Building Bazley's bound for ¹Ag, ³B₃u and ³B₂u in two electrons on four charges 5/4 (60° rhombus, R = 1.5 bohr)

Two electrons move in the continuum around fixed point charges: X(1), X(2), X(3) and X(4) go round a rhombus of side R, whose angle at X(1) is 60°, where R = 1.5. In atomic units Ĥ = h₁ + h₂ + 1/r₁₂, with h = −∇²/2 − (5/4)/r_X(1) − (5/4)/r_X(2) − (5/4)/r_X(3) − (5/4)/r_X(4). Energies omit the Coulomb energy among the centres, 5·(25/16)/1.5 + (25/16)/2.598 ≈ 5.810. The point group is D2h, with X(1) at (1.30, 0, 0), X(2) at (0, 0.75, 0), X(3) at (−1.30, 0, 0) and X(4) at (0, −0.75, 0). In each of the sectors ¹Ag (totally symmetric), ³B₃u (transforming like x) and ³B₂u (transforming like y), the levels are E₀ ≤ E₁ ≤ …, with each multiplet counted once. Which configurations carry the lower bound on E₀?

Bounds are rounded outwards (lower ones down, upper ones up). Gaps and percentages come from the printed numbers.

The states of h below −0.66 are counted by the eigenvalues above 1 of its Birman–Schwinger kernel. Expanding that in 1540 Sturmians, with a bound on the rest, shows that eigenvalue number 29 is at most 0.964, so there are only 28: 7×ag + 5×b₃u + 5×b₂u + 4×b₁u + 2×b₁g + 2×b₂g + 2×b₃g + au. Gaussian orbitals |i⟩ approximate those, and b₁u + 3×ag + 2×b₃u + b₁g + b₂g + b₃g + b₂u more, marked °, allow for correlation. Bounds on their residuals prove h ≥ Σ eᵢ|i⟩⟨i| − 0.66(1 − P), where P projects on all 38. These are the main ones used below, with their radius about the centre of charge, their mean inverse distance from each kind of centre (which shows where they sit) and their e:

orbital | √⟨r²⟩ | ⟨1/r_X(1)⟩ | ⟨1/r_X(2)⟩ | e
1ag | 1.11 | 0.80 | 1.09 | −3.615
1b₃u | 1.55 | 1.00 | 0.68 | −2.673
1b₂u | 1.42 | 0.60 | 1.08 | −2.473
2ag | 1.9 | 0.85 | 0.71 | −1.899
3ag | 2.5 | 0.48 | 0.51 | −1.497
1b₁g | 2.4 | 0.51 | 0.51 | −1.372
2b₃u | 3.3 | 0.43 | 0.38 | −1.188
2b₂u | 3.2 | 0.36 | 0.49 | −1.184
5ag | 4.1 | 0.35 | 0.34 | −0.932
3b₃u | 3.3 | 0.40 | 0.37 | −0.858
3b₂u | 3.6 | 0.35 | 0.34 | −0.826
5b₂u | 5.5 | 0.23 | 0.28 | −0.691
5b₃u | 5.7 | 0.25 | 0.23 | −0.686
8ag° | 3.0 | 0.64 | 0.74 | −0.416
9ag° | 3.0 | 0.79 | 0.62 | −0.298
6b₂u° | 2.9 | 0.56 | 1.03 | −0.169
7b₃u° | 3.3 | 0.69 | 0.56 | −0.153

Without repulsion a configuration has its bare energy, the sum of its e. A state with an electron outside P is only known to lie above −3.615 − 0.66 = −4.275, a ceiling on every bound from these orbitals. Bazley's projection restores part of the repulsion: by Cauchy–Schwarz, 1/r₁₂ is at least the operator that is (Q r₁₂ Q)⁻¹ on a set Q of configurations and 0 elsewhere, so that replacement lowers every level. A bound is set either by an eigenvalue of the matrix inside Q or by something left outside. Q starts from the lowest configuration. Each later step adds the lowest one outside if that holds the bound down, and otherwise the one that gains most at that step. The first few give a certificate: with their bare energies D on a diagonal and a rounded matrix M ≥ Q r₁₂ Q, completing squares in D + M⁻¹ − x leaves as many negative ones as there are eigenvalues below x. That is done with the exact M⁻¹ and shown rounded, without terms under 0.0005, and rounding M and x can leave it a little below the table's row for the same configurations. The conclusions use each table's last row, and not these short certificates.

¹Ag has 10·11/2 (ag⊗ag) + 7·8/2 (b₃u⊗b₃u) + 6·7/2 (b₂u⊗b₂u) + 5·6/2 (b₁u⊗b₁u) + 3·4/2 (b₁g⊗b₁g) + 3·4/2 (b₂g⊗b₂g) + 3·4/2 (b₃g⊗b₃g) + 1·2/2 (au⊗au) = 138 configurations. From above, 128 correlated Gaussians give −6.4080, which leaves 0.8220 to recover from bare (1ag)².

added to Q | its bare energy | bound set by | E₀ ≥ | recovered
(1ag)² | −3.615 − 3.615 = −7.230 | Q's matrix | −6.532 | 84.9%
(1b₃u)² | −2.673 − 2.673 = −5.346 | Q's matrix | −6.518 | 86.6%
(1b₂u)² | −2.473 − 2.473 = −4.946 | Q's matrix | −6.504 | 88.3%
1ag 2ag | −3.615 − 1.899 = −5.514 | Q's matrix | −6.493 | 89.7%
1ag 3ag | −3.615 − 1.497 = −5.112 | Q's matrix | −6.484 | 90.8%
1ag 8ag° | −3.615 − 0.416 = −4.031 | Q's matrix | −6.480 | 91.2%
1ag 5ag | −3.615 − 0.932 = −4.547 | Q's matrix | −6.475 | 91.8%
all 138 |  | Q's matrix | −6.436 | 96.6%

For the first three, with x = −6.505:

rows of M | rows of M⁻¹, to four decimals | diagonal of D + M⁻¹ − x
1.434  −0.285  −0.258 | 0.7378  0.1077  0.1056 | 0.0128
−0.285  1.968  −0.016 | 0.1077  0.5239  0.0199 | 1.6829
−0.258  −0.016  1.819 | 0.1056  0.0199  0.5649 | 2.1239

The quadratic form is about 2.124(v₃ + 0.050v₁ + 0.009v₂)² + 1.683(v₂ + 0.063v₁)² + 0.0007v₁². Outside Q nothing is below 1ag 2ag at −5.514, so E₀ ≥ −6.505, against the table's −6.504.

³B₃u has 10·7 (ag⊗b₃u) + 6·3 (b₂u⊗b₁g) + 5·3 (b₁u⊗b₂g) + 3·1 (b₃g⊗au) = 106 configurations. From above, 128 correlated Gaussians give −5.7488, which leaves 0.5392 to recover from bare 1ag 1b₃u.

added to Q | its bare energy | bound set by | E₀ ≥ | recovered
1ag 1b₃u | −3.615 − 2.673 = −6.288 | Q's matrix | −5.800 | 90.5%
1b₃u 2ag | −2.673 − 1.899 = −4.572 | Q's matrix | −5.783 | 93.7%
1ag 2b₃u | −3.615 − 1.188 = −4.803 | Q's matrix | −5.779 | 94.4%
1ag 7b₃u° | −3.615 − 0.153 = −3.768 | Q's matrix | −5.777 | 94.8%
1ag 5b₃u | −3.615 − 0.686 = −4.301 | Q's matrix | −5.774 | 95.3%
1b₂u 1b₁g | −2.473 − 1.372 = −3.845 | Q's matrix | −5.772 | 95.7%
1b₃u 8ag° | −2.673 − 0.416 = −3.089 | Q's matrix | −5.771 | 95.9%
all 106 |  | Q's matrix | −5.756 | 98.7%

For the first three, with x = −5.783:

rows of M | rows of M⁻¹, to four decimals | diagonal of D + M⁻¹ − x
2.06  −0.49  −0.29 | 0.5125  0.0900  0.0405 | 0.0075
−0.49  2.71  0.18 | 0.0900  0.3862  −0.0133 | 1.5972
−0.29  0.18  3.27 | 0.0405  −0.0133  0.3101 | 1.2901

The quadratic form is about 1.597(v₂ + 0.056v₁ − 0.008v₃)² + 1.290(v₃ + 0.032v₁)² + 0.0012v₁². Outside Q nothing is below 1ag 3b₃u at −4.473, so E₀ ≥ −5.783, against the table's −5.779.

³B₂u has 10·6 (ag⊗b₂u) + 7·3 (b₃u⊗b₁g) + 5·3 (b₁u⊗b₃g) + 3·1 (b₂g⊗au) = 99 configurations. From above, 128 correlated Gaussians give −5.5101, which leaves 0.5779 to recover from bare 1ag 1b₂u.

added to Q | its bare energy | bound set by | E₀ ≥ | recovered
1ag 1b₂u | −3.615 − 2.473 = −6.088 | Q's matrix | −5.566 | 90.3%
1b₂u 3ag | −2.473 − 1.497 = −3.970 | Q's matrix | −5.556 | 92.1%
1ag 2b₂u | −3.615 − 1.184 = −4.799 | Q's matrix | −5.550 | 93.1%
1b₃u 1b₁g | −2.673 − 1.372 = −4.045 | Q's matrix | −5.548 | 93.4%
1ag 6b₂u° | −3.615 − 0.169 = −3.784 | Q's matrix | −5.546 | 93.8%
1ag 5b₂u | −3.615 − 0.691 = −4.306 | Q's matrix | −5.543 | 94.3%
1b₂u 9ag° | −2.473 − 0.298 = −2.771 | Q's matrix | −5.541 | 94.7%
all 99 |  | Q's matrix | −5.522 | 97.9%

For the first three, with x = −5.551:

rows of M | rows of M⁻¹, to four decimals | diagonal of D + M⁻¹ − x
1.916  −0.364  −0.319 | 0.5423  0.0642  0.0491 | 0.0053
−0.364  2.857  0.287 | 0.0642  0.3608  −0.0264 | 1.9418
−0.319  0.287  3.148 | 0.0491  −0.0264  0.3250 | 1.0770

The quadratic form is about 1.942(v₂ + 0.033v₁ − 0.014v₃)² + 1.077(v₃ + 0.046v₁)² + 0.0008v₁². Outside Q nothing is below 1ag 3b₂u at −4.441, so E₀ ≥ −5.551, against the table's −5.550.

Taking out of the full Q every configuration with an orbital of one symmetry lowers the bounds by:

orbitals | ¹Ag | ³B₃u | ³B₂u
ag | 0.794 (to bare (1ag)²) | 0.532 (to bare 1ag 1b₃u) | 0.566 (to bare 1ag 1b₂u)
b₂u | 0.021 | 0.004 | 0.566 (to bare 1ag 1b₂u)
b₃u | 0.022 | 0.532 (to bare 1ag 1b₃u) | 0.005
b₁u | 0.010 | 0.002 | 0.002
b₁g | 0.002 | 0.004 | 0.005
b₂g | 0.001 | 0.002 | under 0.001
b₃g | 0.001 | under 0.001 | 0.002
au | under 0.001 | under 0.001 | under 0.001

The full bounds took 34 s. In the vector that attains each (uncertified), the slack comes from the projected repulsion and from replacing h by e. Those two parts reach from the unrounded bound up to that vector's own true energy, and so need not add up to the gap to the Gaussians' upper bound. That gap is also given relative to the ionization energy (the ion's ground energy, from a separate trial function, less this level's upper bound: −3.614 + 6.408 = 2.794 for ¹Ag, −3.614 + 5.748 = 2.134 for ³B₃u, −3.614 + 5.510 = 1.896 for ³B₂u).

sector | leading weights | true − projected repulsion | ⟨h₁ + h₂⟩ − bare | gap
¹Ag | (1ag)² 0.976, 1ag 2ag 0.0069, (1b₃u)² 0.0059 | 0.7753 − 0.7437 = 0.0316 | 0.0023 | 0.0280 (1.0%)
³B₃u | 1ag 1b₃u 0.991, 1b₃u 2ag 0.0049, 1ag 2b₃u 0.0021 | 0.5203 − 0.5157 = 0.0046 | 0.0025 | 0.0072 (0.34%)
³B₂u | 1ag 1b₂u 0.991, 1ag 2b₂u 0.0039, 1b₂u 3ag 0.0020 | 0.5599 − 0.5503 = 0.0096 | 0.0029 | 0.0119 (0.63%)